Barta bounds for the 3dδ level of FH⁹⁺ at R = 0.6

An electron in ℝ³ has H = −½Δ − 9/r_A − 1/r_B in atomic units, with A and B fixed 0.6 apart. With ξ = (r_A+r_B)/0.6 and η = (r_B−r_A)/0.6, 3dδ is ρ²e^(2iφ)f(ξ)g(η), in cylindrical ρ and φ, where f has no node and g has no node. We enclose its energy E without any integral.

Bounds are rounded outwards (lower ones down, upper ones up). Gaps come from the printed bounds.

The atomic ψ = ρ²e^(2iφ)exp(−3r_A) has Hψ/ψ = −9/2 − 1/r_B, which has no floor. With both cusps, ρ²e^(2iφ)exp(−3r_A − (1/3)r_B) has Hψ/ψ = −41/9 − cos θ, where AB subtends θ at the electron, so −50/9 ≤ E ≤ −32/9.

For E = −(50/9)p², 2r_Ar_B(H−E) acts on fg as the sum of
X = −(ξ²−1)∂² − 6ξ∂ + p²(ξ²−1) − 6ξ and Y = −(1−η²)∂² + 6η∂ + p²(1−η²) − 4.8η.
X's lowest eigenvalue α and Y's lowest β grow with p and cancel at 3dδ, so α + β ≥ 0 at some p proves E ≥ −(50/9)p². By Barta's inequality they lie within the ranges of Xf/f and Yg/g for positive trial functions.

From below, take p = 0.99, t = (ξ−1)/(ξ+1) in [0,1), and f = (ξ+1)^(0.04) e^(−0.99ξ)h(t). Then Xf/f has the term (1.98×3.04 − 6)ξ ≥ 0.0192, and the rest is −0.1992 − 0.0816t − [t(1−t)²h″ + (3 − 5.88t − 1.08t²)h′]/h. Put h = exp(∫v dt) with v = 0.01. That makes the rest
−0.2292 − 0.0229t + 0.011t² − 0.0001t³,
which runs from −0.2292 at t = 0 to −0.2412 at 1. Adding the ξ term's 0.0192, α ≥ −0.222.
Put g = exp(∫v dη) with v = 0.81 + 0.05η. Then Yg/g = 0.9801 − 4.8η − 0.9801η² − (1−η²)(0.7061 + 0.081η + 0.0025η²) + 6η(0.81 + 0.05η)
= 0.274 − 0.021η + 0.0235η² + 0.081η³ + 0.0025η⁴,
whose turning and end values are 0.2400 at η = −1, 0.2810 at −0.41, 0.2714 at 0.21 and 0.3600 at 1. So β ≥ 0.240, α + β ≥ 0.018, and E ≥ −(50/9)(0.99)² ≥ −5.445. Here and below, coefficients are shown rounded, but each step and value uses the exact ones.

From above, take p = 0.98, and f = (ξ+1)^(0.06) e^(−0.98ξ)h(t). Then Xf/f has the term (1.96×3.06 − 6)ξ ≤ −0.0024, and the rest is −0.2976 − 0.1236t − [t(1−t)²h″ + (3 − 5.8t − 1.12t²)h′]/h. Put h = exp(∫v dt) with v = 0.02. That makes the rest
−0.3576 − 0.008t + 0.0232t² − 0.0004t³,
whose turning and end values are −0.3576 at t = 0, −0.3583 at 0.17 and −0.3428 at 1. Adding the ξ term's −0.0024, α ≤ −0.345.
Put g = exp(∫v dη) with v = 0.81 + 0.03η. Then Yg/g = 0.9604 − 4.8η − 0.9604η² − (1−η²)(0.6861 + 0.0486η + 0.0009η²) + 6η(0.81 + 0.03η)
= 0.2743 + 0.0114η − 0.0952η² + 0.0486η³ + 0.0009η⁴,
whose turning and end values are 0.1200 at η = −1, 0.2747 at 0.06 and 0.2400 at 1. So β ≤ 0.275, α + β ≤ −0.07, and E ≤ −(50/9)(0.98)² ≤ −5.335.

At p = 0.99, α's floor −0.222 becomes −0.262 without the coefficient 0.01. At p = 0.99, β's floor 0.240 becomes −4.50 without the coefficient 0.81 and −0.06 without the coefficient 0.05. Without (ξ+1)^(0.04), Xf/f would fall like −0.06ξ and give no bound.

Tuning p and the polynomials in the two exponents, of the listed degrees in t and η, gives these bounds on E. It starts from a fit to the finite-difference results below. The slack is how far the floors lie under α and β at the true p.
degrees | lower | upper | gap/(−E) | slack under α, β | time
0, 0 | −10.7 | −3.0 | 143% | 0.05, 5 | 2 ms
0, 1 | −5.56 | −5.33 | 4.3% | 0.05, 0.3 | 20 ms
1, 2 | −5.396 | −5.384 | 0.22% | 0.0003, 0.01 | 60 ms
1, 3 | −5.3903 | −5.3875 | 0.052% | 0.0003, 0.001 | 50 ms
2, 4 | −5.389590 | −5.389557 | 0.00061% | 4×10⁻⁶, 3×10⁻⁵ | 50 ms
3, 6 | −5.38957167 | −5.38957153 | 2.6×10⁻⁶% | <10⁻⁶, <10⁻⁶ | 70 ms

Finite differences, uncertified, give E ≈ −5.38957 and α = −β ≈ −0.2718. At degree 2, the best Yg/g touches its floor at −1.00 (weight 0.10) and 0.35 (weight 0.90), the weights being the Lagrange multipliers of the search for the highest floor. As a distribution these have ⟨η⟩ = 0.22 and ⟨η²⟩ = 0.21, against the true 0.22 and 0.18.